Barta's bound for the XXZ model on a polyhedron of 8 triangles and 6 quadrilaterals

For 12 spins 1/2, H = Σ (−SᵢˣSⱼˣ − SᵢʸSⱼʸ + 2 SᵢᶻSⱼᶻ) over 24 bonds: the path 1–2–…–12, 1–4, 1–5, 1–11, 2–9, 2–10, 3–6, 3–8, 4–6, 5–7, 7–11, 8–12, 9–12, 10–12. Bound the lowest energy E with total Sᶻ = 0, and the step from E to the lowest energy with Sᶻ = 1.

Bounds are rounded outwards (lower ones down, upper ones up) unless marked “about”, and the stars' minima are rounded down. Errors and the step's range come from the printed bounds.

Every exchange element is −1/2, though the graph has odd loops, so E ≥ min Hψ/ψ for any ψ > 0 on the 924 configurations with 6 spins down. If a counts antiparallel bonds, ψ = 1 has Hψ/ψ = 12 − 1.5a. As a is at most 18 and averages 24×2×6×6/(12×11) = 144/11, −15 ≤ E ≤ −7.636.

Take ψ = tᵃ with t = 1.35. Exchanging an antiparallel bond's spins adds −½t^(the change in a) to the diagonal energy. The worst configuration at each a:
a | configurations | down spins of the worst | Hψ/ψ
18 | 20 | {1,3,5,7,9,10} | −6 − ½(4 + 7t⁻² + 6t⁻⁴ + t⁻⁶) ≥ −10.907
16 | 144 | {2,4,5,7,8,10} | −4 − ½(t² + 6 + 9t⁻²) ≥ −10.381
14 | 336 | {1,2,4,7,8,9} | −2 − ½(5t² + 6 + 3t⁻²) ≥ −10.380
12 | 272 | {1,2,5,7,8,9} | −½(12t²) ≥ −10.935
10 | 132 | {1,2,3,4,8,9} | 2 − ½(4t⁴ + 6t²) ≥ −10.111
8 | 12 | {1,2,4,5,6,7} | 4 − ½(2t⁴ + 5t² + t⁻²) ≥ −4.153
6 | 8 | {1…6} | 6 − ½(2t⁶ + 4t⁴) ≥ −6.697
So E ≥ −10.935. Raising t worsens the row a = 12, and lowering it a = 18. Numerically, those values of a hold 4.1% and 36% of the true state's weight.

For comparison, a star of d bonds with Sᶻ = m has its lowest level at −Δ/4 − ½√((d+1)²/4 + (Δ² − 1)m²) if |m| ≤ (d − 1)/2, where Δ = 2 is the zz coupling. Its polarized states, at Δd/4, lie higher. H is half the sum of the stars of 4 bonds around every site, with the minima −0.5 − ½√(2.5² + 3×1.5²), so E ≥ ½(−12×2.303) = −13.818.

The eigenvector certifies −10.10676 ≤ E ≤ −10.10675. Barta's and Rayleigh's bounds, each optimized, with parameters counted after symmetry and errors relative to that upper end:
  tᵃ (1 parameter): −10.914 (8.0%) and −9.988 (1.2%)
  a factor per bond (3 parameters): −10.709 (6.0%) and −10.008 (0.98%)
  + pairs at distance 2 (7 parameters): −10.481 (3.7%) and −10.068 (0.38%)
  + all pairs (8 parameters): −10.472 (3.6%) and −10.068 (0.38%)
Rayleigh's best t is about 1.473, and at its unrounded value Barta's bound is about −13.9.

With 5 spins down, such functions give [−9.843, −9.365]. So by them alone the step lies between −9.843 + 10.068 = 0.225 and −9.365 + 10.472 = 1.107. That sector's eigenvector certifies [−9.40220, −9.40219], and the two eigenvectors narrow the difference to [0.70455, 0.70457].